Entropy of the five-colouring problem on a two-dimensional net with coordination 3, 4 and 5

The infinite net has sites A, B and C in each cell (x,y). The bonds are A–A(0,1), A–B, A–B(−1,0), A–C(0,−1), B–C, B–C(1,0) and their translates, where a bare letter means cell 0. Each site has one of the colours a, b, c, d, e, and δᵢⱼ is 1 for equal colours and 0 otherwise. The Boltzmann weight has a factor (1 − δᵢⱼ) for each bond. Z sums these weights on a box of N sites with free boundaries. Bound p = lim (ln Z)/N, the entropy per site.

Bounds are rounded outwards (lower ones down, upper ones up). Gaps and percentages come from the printed numbers.

Label sublattices by y mod 2, and give the states a, b, c, d, e independent probabilities (1/2, 0, 0, 1/2, 0) on A₀, B₁ and C₀; (0, 1/3, 1/3, 0, 1/3) on A₁, B₀ and C₁, which breaks no exclusion. No state has an entropy above p, so p ≥ 0.8958.

Order the sites by y, then x, then letter, and write the weight as a product of one factor W per site, which depends on that site and on a few earlier ones, its shield. Summing over the last site turns its W into a number R(shield), and so on backwards, so each site multiplies Z by between min R and max R. Moving a positive factor from some sites in one W to their translates in another leaves p unchanged, and can make R more even. Each site is numbered 0, and its shield 1, 2, … is the first k of its list, but always includes those before the semicolon, with which it interacts.
A: B(−1,0), C(0,−1), A(0,−1); A(1,−1), C(1,−1), A(−1,0), C(−1,0), A(2,−1)
B: A; A(1,−1), C(1,−1), B(−1,0), A(2,−1), C(2,−1), A(−1,0), C(−1,0)
C: B, B(−1,0); A, A(−1,0), C(−1,0), A(1,−1), C(1,−1), A(−2,0)
Shield states are listed up to permuting the colours. States that break an exclusion within the shield cannot occur, and are left out.

With nothing moved, only the sites that interact with site 0 matter.
A: W = (1 − δ₀₁)(1 − δ₀₂)(1 − δ₀₃), so R(aaa) = 4, R(aab) = R(aba) = R(abb) = 3, R(abc) = 2.
B: W = (1 − δ₀₁), and R = 4 always.
C: W = (1 − δ₀₁)(1 − δ₀₂), so R(aa) = 4, R(ab) = 3.
Hence 2 × 4 × 3 ≤ e^(3p) ≤ 4 × 4 × 4, and 1.059 ≤ p ≤ 1.387.

At k = 2, move factors from 1,3 of A to 0,2 of B.
A: W = (1 − δ₀₁)(1 − δ₀₂)(1 − δ₀₃) · (3/4)^δ₁₃, so R(aaa) = R(aab) = R(abb) = 4×3/4 = 3, R(aba) = 3×3/4 = 9/4, R(abc) = 2.
B: W = (1 − δ₀₁) · (4/3)^δ₀₂, so R(aa) = 4, R(ab) = 4/3 + 3 = 13/3.
C: W = (1 − δ₀₁)(1 − δ₀₂), so R(aa) = 4, R(ab) = 3.
Hence 2 × 4 × 3 ≤ e^(3p) ≤ 3 × 13/3 × 4, and 1.059 ≤ p ≤ 1.318.

At k = 3, move factors from 1,2 of A to 0,3 of B; 1,3 of A to 0,2 of B and 2,3 of A to 0,3 of C.
A: W = (1 − δ₀₁)(1 − δ₀₂)(1 − δ₀₃) · (4/5)^(δ₁₂ + δ₁₃ + δ₂₃), so R(aaa) = 4×64/125 = 256/125, R(aab) = R(aba) = R(abb) = 3×4/5 = 12/5, R(abc) = 2.
B: W = (1 − δ₀₁) · (5/4)^(δ₀₂ + δ₀₃), so R(aaa) = 4, R(aab) = R(aba) = 5/4 + 3 = 17/4, R(abb) = 25/16 + 3 = 73/16, R(abc) = 2×5/4 + 2 = 9/2.
C: With the exclusion already obeyed on 1–3 and 2–3, W = (1 − δ₀₁)(1 − δ₀₂) · (5/4)^δ₀₃, so R(aab) = 5/4 + 3 = 17/4, R(abc) = 5/4 + 2 = 13/4.
Hence 2 × 4 × 13/4 ≤ e^(3p) ≤ 12/5 × 73/16 × 17/4, and 1.086 ≤ p ≤ 1.281.

At k = 4, move factors from 1,2 of A to 0,3 of B; 1,3 of A to 0,2 of B; 2,3 of A to 0,3 of C; 1,2 of B to 0,4 of A and 1,2 of C to 0,4 of B.
A: W = (1 − δ₀₁)(1 − δ₀₂)(1 − δ₀₃) · (4/5)^(δ₁₂ + δ₁₃ + δ₂₃) · (15/16)^δ₀₄, so R(aaaa) = 4×64/125 = 256/125, R(aaab) = 12/25 + 3×64/125 = 252/125, R(aabc) = R(abac) = R(abbc) = 3/4 + 2×4/5 = 47/20, R(abca) = R(abcb) = R(abcc) = 2, R(abcd) = 15/16 + 1 = 31/16, and otherwise R = 12/5.
B: With the exclusion already obeyed on 1–4, W = (1 − δ₀₁) · (5/4)^(δ₀₂ + δ₀₃) · (16/15)^δ₁₂ · (13/10)^δ₀₄, so R(aaab) = 344/75, R(aabb) = 74/15, R(aabc) = 364/75, R(abab) = 37/8, R(abac) = 5/4 + 13/10 + 2 = 91/20, R(abbb) = 65/32 + 3 = 161/32, R(abbc) = 389/80, R(abcb) = R(abcc) = 39/8, R(abcd) = 24/5.
C: With the exclusion already obeyed on 1–3, 2–3 and 2–4, W = (1 − δ₀₁)(1 − δ₀₂) · (5/4)^δ₀₃ · (10/13)^δ₁₂, so R(aabb) = R(aabc) = 25/26 + 3×10/13 = 85/26, R(abca) = R(abcc) = R(abcd) = 5/4 + 2 = 13/4.
Hence 31/16 × 91/20 × 13/4 ≤ e^(3p) ≤ 12/5 × 161/32 × 85/26, and 1.118 ≤ p ≤ 1.226.

Next, arbitrary moved factors are optimized for each side separately, the lower one by a local search. The upper bound is then the Markov entropy decomposition, which replaces the entropy per site by that of a site given its shield. Gaps are relative to Δ ≈ 1.18, the midpoint of the best bounds.
k | shield states | p ≥ | p ≤ | gap/Δ | time
1 | 8 | 1.059 | 1.387 | 28% | 0.1 s
2 | 9 | 1.059 | 1.318 | 22% | 0.1 s
3 | 12 | 1.133 | 1.254 | 10% | 0.1 s
4 | 30 | 1.156 | 1.195 | 3.3% | 0.2 s
5 | 104 | 1.171 | 1.195 | 2.0% | 0.2 s
6 | 366 | 1.175 | 1.187 | 1.0% | 0.3 s
7 | 1,310 | 1.1764 | 1.1836 | 0.61% | 0.8 s
8 | 5,615 | 1.1776 | 1.1831 | 0.47% | 6 s

Adding A(1,−1) for A, B(−1,0) for B and A(−1,0) for C at k = 4 divides the gap by 3.1, while adding A(1,−1) for B at k = 2 removes 21% of it. The Bethe approximation, 1.1632, lies 1.2% of Δ below the best lower bound. At k = 6, the upper bound is 1.387 with nothing moved, no better with one-site factors, 1.213 with pairs, 1.188 with triples and 1.187 with four-site factors, as with all factors.